Weighted clusters for the mixed-spin (1/2, 1) Heisenberg model on a modulated honeycomb lattice, J = (0.5, 0.8, 1, 1)

Spins 1/2 (A and B sites) and 1 (C sites) sit on an infinite honeycomb lattice with a periodic pattern of couplings. Its 2D cell has eight sites (A1 to A4, B1, B2, C1, C2), and C2(1,0) is C2 shifted by (1,0) cells. Each cell's twelve bonds form four symmetry classes:
class 1, J₁ = 0.5: A1–B1, A2–B2, A3–B1, A4–B2 (making three-site paths)
class 2, J₂ = 0.8: A1–A2, A3–A4 (making dimers)
class 3, J₃ = 1: B1–C2(1,0), B2–C1(−1,0) (making dimers)
class 4, J₄ = 1: A1–C1, A2–C2(0,1), A3–C1(0,−1), A4–C2 (making three-site paths)
H = Σ J Sᵢ·Sⱼ counts each bond once, with ħ = 1. Bound the ground-state energy per site, e.

Bounds are rounded outwards (lower ones down, upper ones up). Unless stated otherwise, gaps and percentages come from the printed numbers.

Let c₁, c₂, c₃, c₄ be the means of ⟨S·S⟩ over each class. Then e = 0.25 c₁ + 0.2 c₂ + 0.25 c₃ + 0.5 c₄. Adding angular momenta shows c₂ + c₄ ≥ −5/4 on a two-arm star (A1, A2, C1), c₁ + c₃ ≥ −5/4 on a two-arm star (B1, A1, C2(1,0)), c₁ + c₂ + c₄ ≥ −3/2 on a three-arm star (A1, A2, B1, C1) and c₃ + 2c₄ ≥ −5/2 on a three-arm star (C1, A1, A3(0,1), B2(1,0)). Multiplying by 0.05, 0.1, 0.15 and 0.15 and summing gives e ≥ −0.7875.

Any state bounds e from above. These repeat a unit along the given cell vectors, perhaps with commuting or disjoint gates on top, so that interval arithmetic can evaluate them on the infinite lattice.
optimized unit | repeated by | e ≤
eight unentangled spins | (1,0) (0,1) | −0.4875 + 10⁻⁶
eight spins with 12 commuting gates exp(−iθSᶻSᶻ), one a bond, in local axes | (1,0) (0,1) | −0.6525
two 8-site clusters | (1,0) (1,−2) | −0.6906
one 8-site cluster joined by two 4-site gates | (1,0) (0,1) | −0.6985

For Anderson's cluster bound, spread one cell's total couplings, 2 for c₁, 1.6 for c₂, 2 for c₃ and 4 for c₄, over the matching terms in a cluster, to make an operator W. Averaged over its symmetry copies, ⟨W⟩ = 8e in the ground state, so e ≥ λ/8 for its lowest eigenvalue λ. The weights can be tuned, and other terms added with weights that cancel over equivalent places, since neither changes that average. These are six of 50 clusters tried with tuned weights, each the best trade-off of bound and simplicity in its size range, except V, picked as a weaker contrast:
I, a class-4 bond with its four neighbours and one further site: A1, C1, B1, A2, B2(1,0), A3(0,1), A4(1,0)
II, a class-4 bond with its four neighbours and two further sites: A1, C1, B1, A2, B2(1,0), A3(0,1), A4(1,0), A4(0,1)
III, C1 with its three neighbours and six further sites: C1, B2(1,0), A1, A3(0,1), A2(1,0), A4(1,0), B1, B1(0,1), A2, A4(0,1)
IV, C1 with its three neighbours and eight further sites: C1, B2(1,0), A1, A3(0,1), A2, A4(0,1), C2(0,1), A2(1,0), A4(1,0), B1, B1(0,1), B1(−1,1)
V, a hexagon with its six neighbours: A1, A2, C2(0,1), A4(0,1), A3(0,1), C1, B2(1,0), B1(−1,1), B1, B2, B1(0,1), B2(0,1)
VI, C1 with its three neighbours and ten further sites: C1, B2(1,0), A1, A3(0,1), A2, A4(0,1), C2(0,1), A2(1,0), A4(1,0), B1, B1(0,1), B1(−1,1), B2, B2(0,1)

The table has certified lower bounds on e, with the number of free weights in brackets. The gap is from a row's best bound to the best trial state's energy, relative to that energy's magnitude, 0.6985.
cluster | sites | bonds by class | equal weights | tuned weights | added pair terms | added four-site terms | gap | seconds
I | 7 | 2+1+1+2 | −0.7669 | −0.7514 (2) | −0.7502 (4) | −0.7502 (5) | 7.4% | <0.1
II | 8 | 2+2+1+2 | −0.7465 | −0.7434 (3) | −0.7411 (9) | −0.7410 (29) | 6.1% | 0.2
III | 10 | 4+2+1+2 | −0.7303 | −0.7303 (1) | −0.7299 (3) | none free | 4.5% | 0.2
IV | 12 | 4+2+2+4 | −0.7298 | −0.7234 (3) | −0.7219 (9) | not run | 3.4% | 0.7
V | 12 | 4+2+2+4 | −0.7410 | none free | none free | none free | 6.1% | 0.2
VI | 14 | 6+2+2+4 | −0.7269 | −0.7229 (4) | −0.7218 (18) | not run | 3.3% | 14
On VI, tuned weights close 14% of the gap from −0.7269 and added pair terms 3.9%. The 10 sites of III beat the 12 of V by 0.0111.

Number the sites of IV from 1 to 12. Each row's terms share its weight evenly.
for | terms | equal weight | mean in a ground state of that W | tuned weight
c₁ | 2–8, 2–9 | 1 | −0.313 | 1.1
c₁ | 3–10, 4–11 | 1 | −0.303 | 0.9
c₂ | 3–5, 4–6 | 1.6 | −0.290 | 1.6
c₃ | 1–2 | 1 | −0.777 | 1.7
c₃ | 7–12 | 1 | −0.892 | 0.3
c₄ | 1–3, 1–4 | 2 | −0.765 | 3.1
c₄ | 5–7, 6–7 | 2 | −0.780 | 0.9
Equal weights let c₃ be −0.892 on 7–12 but −0.777 on the equivalent 1–2. Tuning gives these two terms the weights 0.30 and 1.7, and both means become −0.833 in a mixture of the tuned W's lowest states. For total Sᶻ = 0, 1, 2, 3, 4, W's lowest levels are −5.7874, −5.7874, −5.7874, −5.3016, −4.4536, and no other sector goes below the least of them. With these rounded weights, interval Cholesky factorization proves W ≥ −5.7874, so e ≥ −0.7235. The table's −0.7234 comes from a separate certificate, with the weights tuned to seven decimals.

That optimum still tells apart operators that the lattice makes equivalent. Added terms equalize the sets (a), (b) and (c) in turn, each the best of up to four tried, using four of the six further free weights.
set | added terms | mean just before its turn | weight
(a) | S·S on 2–3, 2–4 | 0.234 | −1.2
(a) | S·S on 5–12, 6–12 | 0.237 | 1
(a) | S·S on 8–11, 9–10 | 0.244 | 0.2
(b) | S·S on 2–5, 2–6 | −0.177 | −0.3
(b) | S·S on 3–12, 4–12 | −0.147 | 0.3
(c) | S·S on 3–4 | 0.234 | −0.6
(c) | S·S on 5–6 | 0.239 | 0.6
The seven earlier weights are now 1, 1, 1.6, 1.6, 0.4, 3.1, 0.9. With this rounding, W ≥ −5.7768, so e ≥ −0.7221, a gain of 0.0014. With unrounded weights, the three steps bring 22.7%, 56.6% and 20.7% of the gain. The table's −0.7219 comes from a separate certificate, with all nine free weights tuned to seven decimals.

The best lower bound is the table's entry for VI with added pair terms, whose certificate isn't printed. So −0.7218 ≤ e ≤ −0.6985, which is 0.2110 to 0.2343 below the unentangled state's −0.4875. Quantum Monte Carlo on 800 sites at temperature 1/20 gives an uncertified −0.7041 ± 0.0001, 76% of the way from the lower bound to the upper.
uncertified mean | optimum of cluster VI | best trial state | difference × coefficient in e
c₁ | −0.2472 | −0.1589 | 0.0221
c₂ | −0.2903 | −0.3022 | −0.0024
c₃ | −0.8416 | −0.8440 | −0.0006
c₄ | −0.7830 | −0.7748 | 0.0041
The last column adds up to 0.0232, which differs from cluster VI's gap of 0.0233 owing to rounding.

Retuning cluster IV, without added terms, at other values of J₄ gives these bounds, beside its uncertified means:
J₄ | e ≥ | c₁ | c₂ | c₃ | c₄
0.25 | −0.4676 | −0.23 | −0.59 | −0.93 | −0.47
0.5 | −0.5400 | −0.24 | −0.45 | −0.90 | −0.66
0.75 | −0.6280 | −0.25 | −0.36 | −0.87 | −0.74
1.25 | −0.8235 | −0.26 | −0.25 | −0.80 | −0.82
1.5 | −0.9272 | −0.26 | −0.21 | −0.76 | −0.84
2 | −1.1428 | −0.24 | −0.16 | −0.67 | −0.88
Used as a trial state at another J₄, the original ground state has energy e + (0.5 c₄)(J₄ − 1), which can't be below that row's bound. Since e ≤ −0.6985, J₄ = 2 gives c₄ ≥ (−1.1428 + 0.6985)/0.5 ≥ −0.889 and J₄ = 0.5 gives c₄ ≤ (−0.5400 + 0.6985)/(−0.25) ≤ −0.634.